Relaxation rate of a facilitated spin chain with a softened constraint

In equilibrium the sites of an infinite chain independently hold 0 or 1, with probabilities 1/3 and 2/3. Site i is redrawn at rate 1 if at least one of the sets {i + 3}, {i − 1, i + 1}, {i − 1, i + 2} and {i + 1, i + 2} holds only 1's, and at rate 1/20 otherwise. Bound the generator's gap Δ.

All bounds are rounded outwards (lower ones down, upper ones up). The percentage width comes from the printed bounds, as does the percentage after “at least”, which is rounded down.

Minus the generator is H = Σhᵢ, where hᵢ = g(1 − average over site i), and the rate g depends on the context, which is written with a dot for that site. Comparison with independent sites gives Δ ≥ 1/20.

On 2 free sites (in parentheses) between fixed ones, the slowest blocks of H are
0(00,01,10,11)000: [[4,−2,−2,0], [−1,3,0,−2], [−1,0,3,−2], [0,−1,−1,2]]/60, eigenvalues 0, 1/20 (×2), 1/10
0(00,01,10,11)001: [[42,−40,−2,0], [−20,22,0,−2], [−1,0,41,−40], [0,−1,−20,21]]/60, eigenvalues 0, 1/20, 1, 21/20
0(00,01,10,11)010 (and 4 more with this spectrum): [[42,−2,−40,0], [−1,41,0,−40], [−20,0,60,−40], [0,−20,−20,40]]/60, characteristic polynomial x(x − 1)(60x² − 123x + 44), eigenvalues 0, 0.462, 1, 1.59
0(00,01,10,11)100: [[4,−2,−2,0], [−1,41,0,−40], [−1,0,41,−40], [0,−20,−20,40]]/60, characteristic polynomial x(60x − 41)(60x² − 85x + 6), eigenvalues 0, 0.0745, 41/60, 1.34
1(00,01,10,11)000: [[4,−2,−2,0], [−1,41,0,−40], [−1,0,3,−2], [0,−20,−1,21]]/60, characteristic polynomial x(20x − 1)(1200x² − 1320x + 101), eigenvalues 0, 1/20, (33 − √786)/60, (33 + √786)/60

On 3 free sites, the slowest blocks of H are
0(000,001,010,011,100,101,110,111)000: [[6,−2,−2,0,−2,0,0,0], [−1,5,0,−2,0,−2,0,0], [−1,0,5,−2,0,0,−2,0], [0,−1,−1,42,0,0,0,−40], [−1,0,0,0,5,−2,−2,0], [0,−1,0,0,−1,42,0,−40], [0,0,−1,0,−1,0,4,−2], [0,0,0,−20,0,−20,−1,41]]/60, characteristic polynomial x(20x − 1)(10x − 1)(900x² − 705x + 52)(18000x³ − 28200x² + 5245x − 232), eigenvalues 0, 1/20, 0.0680, (47 − 9√17)/120, 1/10, …
1(000,001,010,011,100,101,110,111)000: [[6,−2,−2,0,−2,0,0,0], [−1,43,0,−2,0,−40,0,0], [−1,0,43,−2,0,0,−40,0], [0,−1,−1,42,0,0,0,−40], [−1,0,0,0,5,−2,−2,0], [0,−20,0,0,−1,61,0,−40], [0,0,−20,0,−1,0,23,−2], [0,0,0,−20,0,−20,−1,41]]/60, eigenvalues 0, 1/20, 0.0821, 0.115, 0.480, …

Upper bounds. A test function Σₓe^(ikx)uₓ gives Δ ≤ f/S, its Dirichlet form over its variance, per site. Below, [w] is 1 where the string w occurs and 0 elsewhere. For u = [0] at k = 0, f sums probability × rate × |change|² over one direction of each move that contributes: (1→0)000 2/81 × 1/60 × 1; (1→0)001 4/81 × 1/3 × 1; (1→0)11 8/27 × 1/3 × 1; 0(1→0)010 4/243 × 1/60 × 1; 0(1→0)011 8/243 × 1/3 × 1; 0(1→0)100 4/243 × 1/60 × 1; 0(1→0)101 8/243 × 1/3 × 1; 1(1→0)01 8/81 × 1/3 × 1; 1(1→0)10 8/81 × 1/3 × 1. S is the Fourier sum of the covariances at all distances, and both come from unrounded values. The best few distinct bounds from each length of string, with k the best multiple of π/2 or π/3 for each u:
u | mean | covariance at distance 0, 1, … | k | S | f | Δ ≤
[0] | 1/3 | 2/9 | 0 | 2/9 | 1487/7290 | 0.918
[00] | 1/9 | 8/81, 2/81 | 0 | 4/27 | 568/3645 | 142/135
[01] | 2/9 | 14/81, −4/81 | π | 22/81 | 2131/7290 | 1.08
[101] | 4/27 | 92/729, −16/729, 8/729 | π | 140/729 | 724/3645 | 181/175
[111] | 8/27 | 152/729, 80/729, 32/729 | 0 | 376/729 | 0.644 | 1.25
[0000] | 1/81 | 80/6561, 26/6561, 8/6561, 2/6561 | 0 | 152/6561 | 181/6561 | 181/152
[00000] | 1/243 | 242/59049, 80/59049, 26/59049, 8/59049, … | 0 | 158/19683 | 0.00947 | 1.18
[000000] | 1/729 | 0.00137, 0.000455, 80/531441, 26/531441, … | 0 | 0.00272 | 0.00325 | 1.20
Optimizing u on 2, 3, 7, 9 sites (2, 4, 64, 256 parameters, 0.4 s) gives Δ ≤ 0.896, 0.886, 0.716, 0.704 at k = 0.

Lower bounds. Let εₘ be the least nonzero level of m consecutive terms with the worst fixed boundary. Terms more than 3 apart commute, so their products are ≥ 0, and ‖h‖ ≤ 1. Squaring the block and adding its translates, as Knabe did, then gives Δ ≥ (mεₘ − 3²)/(m − 3), which no length below makes positive. More flexibly, a semidefinite program makes Σᵢⱼhᵢhⱼ/(m − |i − j|) − γΣhᵢ/m + Y⊗1 − 1⊗Y ≥ 0 on the block, where Y acts on the excited states of m − 1 terms, within each class of strings that they connect. Over all translates Y cancels and only distant products are missing, so H² ≥ γH and Δ ≥ γ.
m | largest matrix | εₘ ≥ | that boundary | unknowns in Y | γ | seconds
4 | 16 | 1/20 | 0…000 | 448 | 0.199 | 0.2
5 | 32 | 1/20 | 0…000 | 1920 | 0.281 | 2
6 | 64 | 1/20 | 0…000 | 7936 | 0.345 | 96
7 | 128 | 0.049999 | 0…000 | – | not run | 0.1
8 | 256 | 0.049999 | 0…000 | – | not run | 0.5

What mattered at m = 5. Each version of that inequality is limited by a worst block state (uncertified), whose products at distance 0, 1, … add up to about the best γ, in units of its energy. With Y = 0 it has <1, 48, 14, 11, 27% of its energy on successive terms, whereas Y forces equal shares.
version | % of its energy in the leading contexts | products by distance | γ
Y = 0 | 0·001: 41, 1·001: 27, 0·000: 13, 1·010: 6, the rest: 13 | 0.772, −0.129, 0.133, −0.826, 0.001 | none
no products beyond distance 3 | 0·000: 76, 0·001: 13, 1·010: 5, 0·100: 2, the rest: 4 | 0.238, −0.011, 0.055, −0.077 | 0.204
full | 0·000: 89, 0·001: 5, 1·010: 2, 1·000: 2, the rest: 2 | 0.125, 0.023, 0.048, 0.025, 0.061 | 0.281

So 0.345 ≤ Δ ≤ 0.704, a width of 51% of the upper bound. The level ε₈ ≤ 0.050001, with ≈0, ≈0, ≈0, ≈0, ≈0, ≈0, ≈0, 100% of its energy on successive terms (averaged over its degenerate states), lies at least 85% below Δ: the ends put it inside the bulk gap.